A moment hierarchy for spins 3/2 on a triangulated polyhedron with 13 vertices

All 13 sites have spin s = 3/2. H = Σ J Sᵢ·Sⱼ over 33 bonds:
J = 1 on the path 1–2–…–13, 1–3, 1–6, 1–11, 2–4, 2–11, 2–13, 3–5, 3–6, 4–8, 4–9, 4–13, 5–7, 5–8, 6–10, 6–11, 7–10, 8–10, 9–12, 9–13, 10–12, 11–13
It has 6.7×10⁷ states and 6 site symmetries. Enclose its ground-state energy E₀.

Bounds are rounded outwards (lower ones down, upper ones up). Gaps and percentages come from the printed bounds.

Luttinger–Tisza. As a matrix, J + diag(μ) ⪰ 0 for μ = 2.03 on {1,7,12}, 2.04 on {2,3,5,8,9,13}, 1.98 on {4} and 2.92 on {6,10,11}. Then H + ½Σ μSᵢ² is a sum of squares, and E₀ ≥ −½Σ μ s(s+1) = −½(3×2.03×3.75 + 6×2.04×3.75 + 1.98×3.75 + 3×2.92×3.75) ≥ −54.507. With s² instead, unentangled states have ⟨H⟩ ≥ −32.704.

Or split H into solvable pieces and their symmetry images, and add up the minima. S(A) sums the spins on the sites A:
  0.25 S(1,2,3)² ≥ 0.25×(1/2)×(3/2) = 0.1875; likewise S(5,7,8)² and S(9,12,13)²
  0.25 S(1,2,11)² ≥ 0.25×(1/2)×(3/2) = 0.1875; likewise S(1,3,6)², S(5,6,7)², S(7,8,10)², S(9,10,12)² and S(11,12,13)²
  0.25 S(1,6,11)² ≥ 0.25×(1/2)×(3/2) = 0.1875; likewise S(6,7,10)² and S(10,11,12)²
  0.25 S(2,3,4)² ≥ 0.25×(1/2)×(3/2) = 0.1875; likewise S(4,5,8)² and S(4,9,13)²
  0.25 S(2,4,13)² ≥ 0.25×(1/2)×(3/2) = 0.1875; likewise S(3,4,5)² and S(4,8,9)²
  0.25 S(2,11,13)² ≥ 0.25×(1/2)×(3/2) = 0.1875; likewise S(3,5,6)² and S(8,9,10)²
  0.25 S(6,10,11)² ≥ 0.25×(1/2)×(3/2) = 0.1875
Pairs in several pieces get their full J: 2×0.5 = 1 on 1–2, 1–6, 2–3, 2–4, 2–11, 2–13, 6–10 (and pairs equivalent by symmetry). Subtract the squares' s(s+1) terms, 16.5×3.75 = 61.875. So E₀ ≥ 3×0.1875 + 6×0.1875 + 3×0.1875 + 3×0.1875 + 3×0.1875 + 3×0.1875 + 0.1875 − 61.875 = −57.75. Luttinger–Tisza's optimum would make 0.25 S(6,10,11)² ≈ 0.00, below its minimum.

From above, couple spins of sizes a and b to c (a ⊗ b → c), step by step. In a coupled state Sᵢ acts as gᵢS(A) (projection theorem), with g = 1 at first. Joining A to B adds the energy K times the product S(A)·S(B), where K = Σ J gᵢgⱼ over the bonds between them:
  Align S(1,5,10,13) to 6: g = 1/4.
  Align S(2,8) to 3: g = 1/2.
  Align S(3,7,9,11) to 6: g = 1/4.
  Align S(6,12) to 3: g = 1/2.
  S(2,8) with S₄, 3 ⊗ 3/2 → 5/2: product (8.75 − 12 − 3.75)/2 = −3.5, K = 2×1×(1/2) = 1, energy −3.5; g scales by (12 − 3.5)/8.75 = 34/35 and 1/35.
  S(2,4,8) with S(6,12), 5/2 ⊗ 3 → 11/2: product (35.75 − 8.75 − 12)/2 = 7.5, K = 0, energy 0; g scales by (8.75 + 7.5)/35.75 = 5/11 and 6/11.
  S(1,5,10,13) with S(3,7,9,11), 6 ⊗ 6 → 6: product (42 − 42 − 42)/2 = −21, K = 9×1×(1/4)×(1/4) = 0.5625, energy −11.8125; g scales by 1/2 and 1/2.
  S(1,3,5,7,9,10,11,13) with S(2,4,6,8,12), 6 ⊗ 11/2 → 1/2: product (0.75 − 42 − 35.75)/2 = −38.5, K = 8×1×(1/8)×(17/77) + 10×1×(1/8)×(3/11) + 4×1×(1/77)×(1/8) = 25/44, energy −21.875.
So E₀ ≤ −3.5 − 11.8125 − 21.875 = −37.1875, with S = 1/2.

Matrix-product states of spin 1/2 keeping 10, 30, 100 and 300 multiplets (16 s) certify E₀ ≤ −39.049, −40.088, −40.609 and −40.698. From below, minimize ⟨H⟩ over moments that obey ⟨O†O⟩ ≥ 0 for O in a growing span of operators, and two commutator conditions that any ground state meets. Quadratics are Sᵢ·Sⱼ, Sᵢ×Sⱼ and the symmetric traceless tensors SᵢᵃSⱼᵇ (also with i = j). Gaps are relative to the best trial energy, −40.698:
  the identity and the 13 spins, which is Luttinger–Tisza with the best μ (17 moments, <0.1 s): E₀ ≥ −54.349, gap 34%
  + quadratics on the 33 bonds (304 moments, 0.2 s): E₀ ≥ −43.512, gap 6.9%
  + quadratics on 72 pairs within distance 2 (565 moments, 0.7 s): E₀ ≥ −42.730, gap 5.0%
  + quadratics on all 78 pairs (566 moments, 0.8 s): E₀ ≥ −42.703, gap 4.9%
  + ⟨[H, Sᵢ·Sⱼ×Sₖ]⟩ = 0 (566 moments, 0.5 s): E₀ ≥ −42.626, gap 4.7%
  + ⟨[O†, [H, O]]⟩ ≥ 0 (566 moments, 3 s): E₀ ≥ −42.344, gap 4.0%
So −3.2573 ≤ E₀/13 ≤ −3.1306. Entanglement gains at least −32.704 + 40.698 = 7.994, and the enclosure's width, 1.646, is 21% of that.

The quadratics gain 11.646 in reaching −42.703. That bound falls to −44.276 (14% of the gain lost) without Sᵢ·Sⱼ, falls to −51.314 (74% of the gain lost) without Sᵢ×Sⱼ and falls to −42.770 (under 1% of the gain lost) without the tensors.

Uncertified mean ⟨Sᵢ·Sⱼ⟩ in the last relaxation (trial state in brackets), for 42 of the 78 pairs:
  distance 1: −1.53 (−1.52) on 6 pairs like 1–2, −1.35 (−1.29) on 6 pairs like 1–6, −1.33 (−1.20) on 3 pairs like 2–3, −1.06 (−0.92) on 6 pairs like 2–4, −1.16 (−1.27) on 6 pairs like 2–11, −1.26 (−1.10) on 3 pairs like 2–13, −1.31 (−1.28) on 3 pairs like 6–10
  distance 2: 0.89 (0.70) on 3 pairs like 1–4
  distance 3: −1.14 (−1.09) on 6 pairs like 1–8
The pieces' gap of 42% arises as the trial state's unrounded correlations give 0.25 S(1,2,3)² ≈ 0.69 against 0.1875, 0.25 S(1,2,11)² ≈ 0.77 against 0.1875, 0.25 S(1,6,11)² ≈ 0.88 against 0.1875, 0.25 S(2,3,4)² ≈ 1.3 against 0.1875, 0.25 S(2,4,13)² ≈ 1.3 against 0.1875, 0.25 S(2,11,13)² ≈ 0.99 against 0.1875 and 0.25 S(6,10,11)² ≈ 0.89 against 0.1875.

With ⟨H⟩ at most the trial energy, quadratics and commutators certify that in any ground state ⟨Sᵢ·Sⱼ⟩, averaged over the 6 pairs like 2–4, is in [−1.53, −0.38], out of [−3.75, 2.25]. Likewise S(S+1) ≤ 7.2, so the total spin is at most 3/2.